How a Zeeman field on Al polarizes the rest of HAlP⁻

HAlP⁻ is linear, in the order H–Al–P along z. It has Al–H = 1.62 Å and Al–P = 2.09 Å. Ĥ is the Coulomb Hamiltonian of 10 electrons (20 more are frozen) in 9 orbitals: 7σ² 8σ² 9σ² 3π⁴ of Hartree–Fock (RHF) in aug-cc-pVDZ, and the 4 virtual combinations closest to the STO-3G space. Its rounded integrals define a finite-basis problem, not the continuum one. Energies are in Eh, with totals counted from E(RHF) = −583.218 Eh. The Fock levels are 7σ −0.520 (77% on P), 8σ −0.349 (56% on H), 9σ −0.158 (64% on P), 3π −0.077 (74% on P), 4π 0.408 (73% on Al), 10σ 0.434 (49% on Al) and 11σ 0.861 (64% on Al). Percentages are uncertified weights of orbitals on atoms and, below, of vectors in excitations i → a of the RHF determinant (only the largest are listed).

ψ is the lowest of 1436 ¹A₁ states (in C₂v), with energy E₀. Let O_b be the valence spin S_z on atom b, in Löwdin-orthogonalized projections of the valence STO-3G functions. Adding −εO_a to Ĥ, where a is Al, changes ⟨O_b⟩ by εR_b to first order. Bound R_b, first when b is P. Bounds are rounded outwards. Widths are taken from the printed bounds; other table entries, intermediate steps and diagnostics use unrounded values.

As an exception, the self-response's ratio to the uncoupled one comes from the printed numbers. Its range is rounded outwards.

R_b = 2⟨f|K⁻¹|g⟩, where K = Ĥ − E₀, and f and g are O_aψ and O_bψ, both triplets. An untimed diagonalization, then verified, supplies ψ and the gap in K ⪰ Δ for each symmetry in which f has a part:
symmetry | states | lowest state | Δ | f consists of | ‖f‖ | ‖g‖ | ⟨f, g⟩
³A₁ | 1880 | 90% 3π → 4π | 0.192 | 46% 3π → 4π and 16% 8σ → 10σ | 0.7355 | 0.6429 | −0.4083

For any x and y, with residuals r = f − Kx and s = g − Ky, J = ⟨f, y⟩ + ⟨x, s⟩ is off by ⟨r|K⁻¹|s⟩. As ‖2K⁻¹ − 1/Δ‖ ≤ 1/Δ, R_b lies in 2J + (⟨r, s⟩ ± ‖r‖‖s‖)/Δ (Barnsley–Robinson). With x = y = 0 this is (−0.4083 ± 0.7355×0.6429)/0.192 ≈ [−4.59, 0.34]. Taking x = f/ω, with f's mean excitation energy ω = 0.331, and y likewise, gives −2.8626 + (−0.2043 ± 0.4851×0.4991)/0.192 ≈ [−5.19, −2.66]. Later rows make J stationary in larger spaces: the span of O_cψ over all atoms c, or excitations of the determinant. Widths are relative to the uncertified R_b = −3.67.
x and y | dimension | ms | 2J | centre shift | ± | R_b | relative width | R_a
x = y = 0 | 0 | 9 | 0 | −2.127 | 2.463 | [−4.59, 0.34] | 134% | [0.00, 5.64]
x ∝ f, y ∝ g | 1 | 16 | −2.863 | −1.064 | 1.261 | [−5.19, −2.66] | 69% | [3.27, 5.73]
span of all O_cψ | 2 | 16 | −2.877 | −1.234 | 1.298 | [−5.41, −2.81] | 71% | [3.42, 6.02]
singles | 8 | 34 | −2.799 | −2.317 | 2.504 | [−7.63, −2.61] | 137% | [3.30, 8.63]
up to doubles | 73 | 37 | −2.982 | −1.93 | 2.103 | [−7.02, −2.80] | 115% | [3.49, 8.06]
up to triples | 373 | 39 | −3.618 | −0.277 | 0.298 | [−4.20, −3.59] | 17% | [4.23, 4.87]
up to quadruples | 972 | 100 | −3.661 | −0.077 | 0.086 | [−3.83, −3.65] | 4.9% | [4.27, 4.48]
up to quintuples | 1568 | 180 | −3.6738 | −0.0049 | 0.0058 | [−3.685, −3.672] | 0.35% | [4.292, 4.307]

The 2 vectors made from the correlated ψ give an interval 1.6 times narrower than the 73 excitations of the determinant.

For all atoms, beside the uncertified sum over uncoupled RHF orbitals:
b | bonds from Al | ⟨f, g⟩ | uncoupled | x ∝ f, y ∝ g | span of all O_cψ | up to quintuples | first of all the trial spaces to fix the sign
Al | 0 | 0.5409 | 1.313 | [3.27, 5.73] | [3.42, 6.02] | [4.292, 4.307] | x ∝ f, y ∝ g
H | 1 | −0.1326 | −0.229 | [−1.09, −0.29] | [−1.02, −0.20] | [−0.6244, −0.6167] | x ∝ f, y ∝ g
P | 1 | −0.4083 | −1.084 | [−5.19, −2.66] | [−5.41, −2.81] | [−3.685, −3.672] | x ∝ f, y ∝ g

The signs provably alternate with the number of bonds. By the best bounds on R_a, the self-response is 3.26 to 3.29 times the uncoupled one.